Rydberg blockade on a 22-site patch of the honeycomb lattice, at detuning Δ = 2

22 atoms sit on a triangular grid of spacing 1 (dots are empty):
 .   .   .   .   1   .
   .   2   3   .   4   5
 .   6   .   7   8   .
   .   9  10   .  11   .
 .  12   .  13  14   .
   .  15  16   .  17   .
18  19   .  20  21   .
   .  22   .   .   .   .
A radius of 1.9 blockades 65 pairs. No such pair may be doubly excited. In units of half the Rabi frequency, H = −Σ σˣᵢ − Δk on the allowed configurations, where k counts excited atoms and Δ = 2. Bound the lowest energy E₀.

Bounds, including those on Hψ/ψ, ⟨k⟩ and the cliques' levels, are rounded outwards (lower ones down, upper ones up). Widths come from the printed bounds.

Keeping the blockade only inside the cliques {1,4,5,8}, {2,3,7}, {6,9,10,12}, {11,13,14,17}, {15,18,19,22}, {16,20,21} enlarges the space, which can only lower the energy. Each clique is then a superatom whose drive grows as √size, with lowest level −(2 + √(4 + 4×4))/2 > −3.237 and −(2 + √(4 + 4×3))/2 = −3, so E₀ ≥ −4×3.237 − 2×3 = −18.948.

Off-diagonal elements are ≤ 0, so E₀ ≥ min Hψ/ψ for any ψ > 0 (Barta). The N(k) configurations with k excitations leave at most F(k) atoms free to be excited. Take ψ = 0.87ᵏ. Then Hψ/ψ (last column) is lowest for an excited set that leaves the most free:
k | N | such a set | its free atoms | F | −k/0.87 − 2k − 0.87F ≥
0 | 1 | {} | {1…22} | 22 | −19.14
1 | 22 | {5} | {2,3,6,7,9…22} | 18 | −18.81
2 | 166 | {5,18} | {2,3,6,7,9…14,16,17,20,21} | 14 | −18.48
3 | 538 | {2,12,18} | {1,4,5,8,11,13,14,17,20,21} | 10 | −18.15
4 | 761 | {1,2,10,11} | {15,18…22} | 6 | −17.82
5 | 410 | {1,2,10,11,21} | {15,18,19,22} | 4 | −19.23
6 | 63 | {1,2,10,11,15,21} | {} | 0 | −18.9
So this ψ gives E₀ ≥ −19.23. From above, ψ = 1.2ᵏ weights the rows by N×1.44ᵏ ≈ 1, 31.7, 344, 1606, 3272, 2539, 562. The unrounded weights give ⟨k⟩ ≥ 4.151, so E₀ ≤ −(2 + 2/1.2)⟨k⟩ ≤ −15.22.

Now let ψ be any function of k. Barta gives E₀ ≥ −18.55 if every ratio r(k) = ψ(k+1)/ψ(k) has F(k)r(k) ≤ 18.55 − 2k − k/r(k−1). Rounding each down:
  r(0) = 18.55/22 → 0.843
  r(1) = (18.55 − 2 − 1/0.843)/18 → 0.853
  r(2) = (18.55 − 4 − 2/0.853)/14 → 0.871
  r(3) = (18.55 − 6 − 3/0.871)/10 → 0.91
  r(4) = (18.55 − 8 − 4/0.91)/6 → 1.025
  r(5) = (18.55 − 10 − 5/1.025)/4 → 0.917
and finally 18.55 − 12 − 6/0.917 ≈ 0.0069 ≥ 0. This is a tridiagonal eigenproblem with squared off-diagonals (k+1)F(k) = 22, 36, 42, 40, 30, 24. Rayleigh's upper bound replaces F(k) by its mean (k+1)N(k+1)/N(k), giving 22, 2²×166/22 ≈ 30.2, 3²×538/166 ≈ 29.2, 4²×761/538 ≈ 22.6, 5²×410/761 ≈ 13.5, 6²×63/410 ≈ 5.53.

Or each excited atom brings its own factor:
atoms | neighbours | factor | true occupation ≈
5, 18 | 5: {1,4,8} | 0.86 | 0.47
1, 22 | 1: {3,4,5,8} | 0.86 | 0.21
2, 21 | 2: {3,6,7,9} | 1.06 | 0.57
4, 19 | 4: {1,5,7,8,11} | 0.84 | 0.06
6, 17 | 6: {2,3,9,10,12} | 0.86 | 0.02
3, 20 | 3: {1,2,6,7,8,10} | 0.91 | 0.18
11, 12 | 11: {4,7,8,13,14,17} | 0.83 | 0.48
9, 14 | 9: {2,6,7,10,12,13,15} | 0.86 | 0.07
7, 16 | 7: {2,3,4,8,9,10,11,13} | 0.89 | 0.02
8, 15 | 8: {1,3,4,5,7,10,11,14} | 0.74 | 0.02
10, 13 | 10: {3,6,7,8,9,12,13,14,16} | 0.76 | 0.19
Of the 1961 configurations, none is worse than the first of these three:
  none excited, all free: −8×0.86 − 2×1.06 − 2×0.91 − 2×0.84 − 2×0.89 − 2×0.74 − 2×0.76 − 2×0.83 ≥ −18.940
  {3,5,11,12,18,20} excited, none free: −12 − 2/0.91 − 2/0.86 − 2/0.83 ≥ −18.934
  {2,5,10,11,15,21} excited, none free: −12 − 2/1.06 − 1/0.86 − 1/0.76 − 1/0.83 − 1/0.74 ≥ −18.922
So E₀ ≥ −18.940, against −19.23 with one factor.

Barta's and Rayleigh's bounds, each optimized separately, with parameters counted after symmetry and widths relative to the 4.1774 that driving provably gains below −12:
  ψ(k), from the two tridiagonal eigenvalues (6 parameters): [−18.5448, −15.3611], 76%
  a factor per excited atom (11 parameters): [−18.9188, −16.0103], 70%
  × a function of k (16 parameters, 0.1 s): [−18.0675, −16.0230], 49%
  × a factor per free atom (26 parameters, 0.3 s): [−16.7445, −16.1479], 14%
  × pair factors at distance 2 in the blockade graph (67 parameters, 2 s): [−16.5034, −16.1601], 8.2%
  eigenvector (all 1961 configurations): [−16.1775, −16.1774]

Elsewhere ψ(k) gives [−4.56, −4.19] at Δ = −4, [−11.09, −9.16] at Δ = 0 and [−121.18, −120.27] at Δ = 20. For large Δ the ends approach −6Δ − 24/Δ and −6Δ − 5.53/Δ.